Which solvable potential comes closest to an ion with a frozen exponential core?

In the continuum in three dimensions, H = −½∇² + V(r) in atomic units, with V(r) = −3/r − 2(1/r + 3)e^(−6r). With n radial nodes, bound the levels (n = 0, ℓ = 1), (n = 1, ℓ = 0), (n = 0, ℓ = 2) and (n = 1, ℓ = 1) by pointwise comparison with solvable potentials. Errors, in brackets, are relative to the binding energy.

Bounds are rounded outwards (lower ones down, upper ones up). Errors and the gap come from the printed numbers.

Let U be V plus the centrifugal term. If U − W ≥ c everywhere, min–max puts each level above c plus W's level, and U − W ≤ c puts it below. Each c is proved in interval arithmetic, for rounded parameters. Only some of the forms tried are listed. On each side the last is the best, leaving aside any that barely improves on a simpler one. Errors are measured from the middle of the node count's interval.

For n = 0, ℓ = 1, U = −3/r − 2(1/r + 3)e^(−6r) + 1/r², and a validated node count gives −1.1772 < E < −1.1771.
- The Kratzer form, W = ½[s(s − 1)/r² − b/r], has the level ½[−b²/(2n + 2s)²]. With s = 1.79 and b = 5.25: W = 0.70705/r² − 2.625/r and U − W ≥ −0.1208, tightest at r ≈ 1.5. Adding ½[−(5.25/3.58)²] ≈ −1.0753 gives E ≥ −1.197 (1.7%).
- The oscillator form, W = ½[s(s − 1)/r² + b²r²], has the level ½[b(4n + 2s + 1)]. With s = 2 and b = 0.579: W = 1/r² + 0.1676205r² and U − W ≤ −2.167, tightest at r ≈ 2.1. Adding ½[0.579·5] ≈ 1.448 gives E ≤ −0.71 (40%).
- Coulomb, with s = 2 and b = 6.06: W = 1/r² − 3.03/r and U − W ≤ 0.02, tightest at r ≈ 1.3. Adding ½[−(6.06/4)²] ≈ −1.1476 gives E ≤ −1.127 (4.3%).
- From above, the search found no gain from moving s away from 2 in the Coulomb and oscillator forms.
The gap is 5.9%. This is how far the two best curves lie from U:
r | 0.45 | 0.85 | 1.5 | 2.3 | 3.4
probability inside r | 2% | 15% | 52% | 85% | 98%
Kratzer, below | 0.0322 | 0.0342 | 0.0001 | 0.0131 | 0.0358
Coulomb, above | 0.6553 | 0.0356 | 0.0009 | 0.0070 | 0.0112

For n = 1, ℓ = 0, U = −3/r − 2(1/r + 3)e^(−6r), and a validated node count gives −1.397 < E < −1.396.
- Kratzer, with s = 0.78 and b = 7.23: W = −0.0858/r² − 3.615/r and U − W ≥ 0, tightest at r ≈ 0.13 and ∞. Adding ½[−(7.23/3.56)²] ≈ −2.062 gives E ≥ −2.07 (48%).
- The Eckart form, W = ½[s(s − 1)α²/sinh²(αr) − bα coth(αr)], has the level ½[−b²/(2n + 2s)² − α²(n + s)²] if b > 2α(n + s)². With α = 0.71, s = 0.94 and b = 8.67: W = −0.01421562/sinh²(0.71r) − 3.07785 coth(0.71r) and U − W ≥ 1.915, tightest at r ≈ 0.088 and 1.5. Adding ½[−(8.67/3.88)² − 1.3774²] ≈ −3.4452 gives E ≥ −1.54 (10%).
- Coulomb, with s = 1 and b = 6.06: W = −3.03/r and U − W ≤ 0.02, tightest at r ≈ 1.3. Adding ½[−(6.06/4)²] ≈ −1.148 gives E ≤ −1.12 (20%).

For n = 0, ℓ = 2, U = −3/r − 2(1/r + 3)e^(−6r) + 3/r², and a validated node count gives −0.500546 < E < −0.500545.
- Kratzer, with s = 2.9 and b = 5.67: W = 2.755/r² − 2.835/r and U − W ≥ −0.02779, tightest at r ≈ 3.0. Adding ½[−(5.67/5.8)²] ≈ −0.47784 gives E ≥ −0.5057 (1.0%).
- Oscillator, with s = 3 and b = 0.215: W = 3/r² + 0.0231125r² and U − W ≤ −1.1197, tightest at r ≈ 4.0. Adding ½[0.215·7] ≈ 0.7525 gives E ≤ −0.367 (27%).
- Coulomb, with s = 3 and b = 6: W = 3/r² − 3/r and U − W ≤ 0, tightest at r = ∞. Adding ½[−(6/6)²] ≈ −0.500000 gives E ≤ −0.50000 (0.11%).

For n = 1, ℓ = 1, U = −3/r − 2(1/r + 3)e^(−6r) + 1/r², and a validated node count gives −0.5163 < E < −0.5162.
- Kratzer, with s = 1.84 and b = 5.74: W = 0.7728/r² − 2.87/r and U − W ≥ −0.0186, tightest at r ≈ 0.27 and 3.5. Adding ½[−(5.74/5.68)²] ≈ −0.5106 gives E ≥ −0.530 (2.7%).
- Oscillator, with s = 2 and b = 0.0963: W = 1/r² + 0.004636845r² and U − W ≤ −0.6555, tightest at r ≈ 6.9. Adding ½[0.0963·9] ≈ 0.4334 gives E ≤ −0.222 (57%).
- Coulomb, with s = 2 and b = 6: W = 1/r² − 3/r and U − W ≤ 0, tightest at r = ∞. Adding ½[−(6/6)²] ≈ −0.5000 gives E ≤ −0.500 (3.1%).

By these comparisons, the step from (n = 1, ℓ = 0) up to (n = 0, ℓ = 1) is between −0.08 and 0.42, which leaves their order open.